Local energies for the spin-1 XXZ model on a triangle with a tail

The bonds ⟨ij⟩ are 1–2, 1–3, 2–3, 3–4. H = Σ J [Δ SᵢᶻSⱼᶻ − SᵢˣSⱼˣ − SᵢʸSⱼʸ], in the sector whose total Sᶻ is N below its maximum. Enclose the lowest eigenvalue E₀ for
  (a) N = 4; J = 6 on 3–4 and 2 elsewhere; Δ = −2
  (b) N = 4; J = 2; Δ = 1

Bounds are rounded outwards (lower ones down, upper ones up). Percentages come from the rounded numbers as printed.

(a) Label each site by its number m of steps down from Sᶻ = 1, and write each coefficient as ψ times the root of the product of the binomial coefficients C(2, m). No off-diagonal element is positive, so by Perron–Frobenius some ground state is nonnegative and has every symmetry. Up to the site permutation (1 2), and flipping all spins, the amplitudes (with their weights) are ψ₁ on 2200 (2), ψ₂ on 2110 (16), ψ₃ on 2101 (16), ψ₄ on 2020 (4), ψ₅ on 2011 (8), ψ₆ on 1120 (8), ψ₇ on 1111 (16). The weight w counts the configurations that share an amplitude, times that product. H is symmetric for the squared norm Σ wψ², and ⟨H⟩ = Σ wψ(Hψ)/Σ wψ². On the amplitudes, H acts as
  (Hψ)₁ = −8ψ₁ − 8ψ₂
  (Hψ)₂ = −ψ₁ − 2ψ₂ − 6ψ₃ − ψ₄ − 2ψ₆
  (Hψ)₃ = −6ψ₂ + 2ψ₃ − 2ψ₅ − 4ψ₇
  (Hψ)₄ = −4ψ₂ + 16ψ₄ − 12ψ₅ − 4ψ₆
  (Hψ)₅ = −4ψ₃ − 6ψ₄ + 4ψ₅ − 4ψ₇
  (Hψ)₆ = −4ψ₂ − 2ψ₄ + 12ψ₆ − 12ψ₇
  (Hψ)₇ = −4ψ₃ − 2ψ₅ − 6ψ₆
The row sums are −16, −12, −10, −4, −10, −6, −12, so E₀ ≥ −16 (Gershgorin).

For any positive ψ, the lowest level is a weighted average of the entry-by-entry ratios Hψ/ψ, as the overlap of ψ with that nonnegative ground state shows. So the least ratio is a lower bound (Barta), while ⟨H⟩ is an upper bound. ψ = (5, 3, 3, 3, 3, 3, 3) gives Hψ = (−64, −38, −30, −12, −30, −18, −36), with ratios of about −12.8, −12.67, −10, −4, −10, −6, −12. The least gives E₀ ≥ −64/5 = −12.8, and ⟨H⟩ = (−640 − 1824 − 1440 − 144 − 720 − 432 − 1728)/(50 + 144 + 144 + 36 + 72 + 72 + 144) = −3464/331 ≤ −10.4652.

ψ = (14, 6, 5, 4, 5, 4, 5) gives Hψ = (−160, −68, −56, −36, −44, −44, −54), with ratios of about −11.43, −11.33, −11.2, −9, −8.8, −11, −10.8. The least gives E₀ ≥ −80/7 ≥ −11.4286, and ⟨H⟩ = (−4480 − 6528 − 4480 − 576 − 1760 − 1408 − 4320)/(392 + 576 + 400 + 64 + 200 + 128 + 400) = −1472/135 ≤ −10.9037.

ψ = (84, 32, 25, 17, 20, 19, 23) gives Hψ = (−928, −353, −274, −172, −214, −210, −254), with ratios of about −11.05, −11.03, −10.96, −10.12, −10.7, −11.05, −11.04. The least gives E₀ ≥ −210/19 ≥ −11.0527, and ⟨H⟩ = (−155904 − 180736 − 109600 − 11696 − 34240 − 31920 − 93472)/(14112 + 16384 + 10000 + 1156 + 3200 + 2888 + 8464) ≤ −10.9879.

Hence −11.0527 ≤ E₀ ≤ −10.9879, a gap of 2.2% of the trial energy's depth below the best unsymmetrized configuration (at −8). Numerically (uncertified) E₀ ≈ −10.9900, so the lower bound has 97% of the slack.

(b) Now
  (Hψ)₁ = −8ψ₂
  (Hψ)₂ = −ψ₁ − 2ψ₂ − 2ψ₃ − ψ₄ − 2ψ₆
  (Hψ)₃ = −2ψ₂ − 4ψ₃ − 2ψ₅ − 4ψ₇
  (Hψ)₄ = −4ψ₂ − 4ψ₄ − 4ψ₅ − 4ψ₆
  (Hψ)₅ = −4ψ₃ − 2ψ₄ − 2ψ₅ − 4ψ₇
  (Hψ)₆ = −4ψ₂ − 2ψ₄ − 2ψ₆ − 4ψ₇
  (Hψ)₇ = −4ψ₃ − 2ψ₅ − 2ψ₆
The row sums are −8, −8, −12, −16, −12, −12, −8, so E₀ ≥ −16.

ψ = (2, 2, 3, 4, 3, 3, 2) gives Hψ = (−16, −22, −30, −48, −34, −30, −24), with ratios of about −8, −11, −10, −12, −11.33, −10, −12. The least gives E₀ ≥ −12, and ⟨H⟩ = (−64 − 704 − 1440 − 768 − 816 − 720 − 768)/(8 + 64 + 144 + 64 + 72 + 72 + 64) = −660/61 ≤ −10.8196.

ψ = (6, 8, 11, 19, 13, 12, 9) gives Hψ = (−64, −87, −122, −208, −144, −130, −94), with ratios of about −10.67, −10.875, −11.09, −10.95, −11.08, −10.83, −10.44. The least gives E₀ ≥ −122/11 ≥ −11.0910, and ⟨H⟩ = (−768 − 11136 − 21472 − 15808 − 14976 − 12480 − 13536)/(72 + 1024 + 1936 + 1444 + 1352 + 1152 + 1296) ≤ −10.8960.

ψ = (17, 23, 32, 55, 38, 34, 25) gives Hψ = (−184, −250, −350, −600, −414, −370, −272), with ratios of about −10.82, −10.87, −10.94, −10.91, −10.89, −10.88, −10.88. The least gives E₀ ≥ −175/16 = −10.9375, and ⟨H⟩ = (−6256 − 92000 − 179200 − 132000 − 125856 − 100640 − 108800)/(578 + 8464 + 16384 + 12100 + 11552 + 9248 + 10000) ≤ −10.8999.

Hence −10.9375 ≤ E₀ ≤ −10.8999, a gap of 0.54% of the trial energy's depth below the best unsymmetrized configuration (at −4). Numerically E₀ ≈ −10.9001, so the lower bound has over 99% of the slack.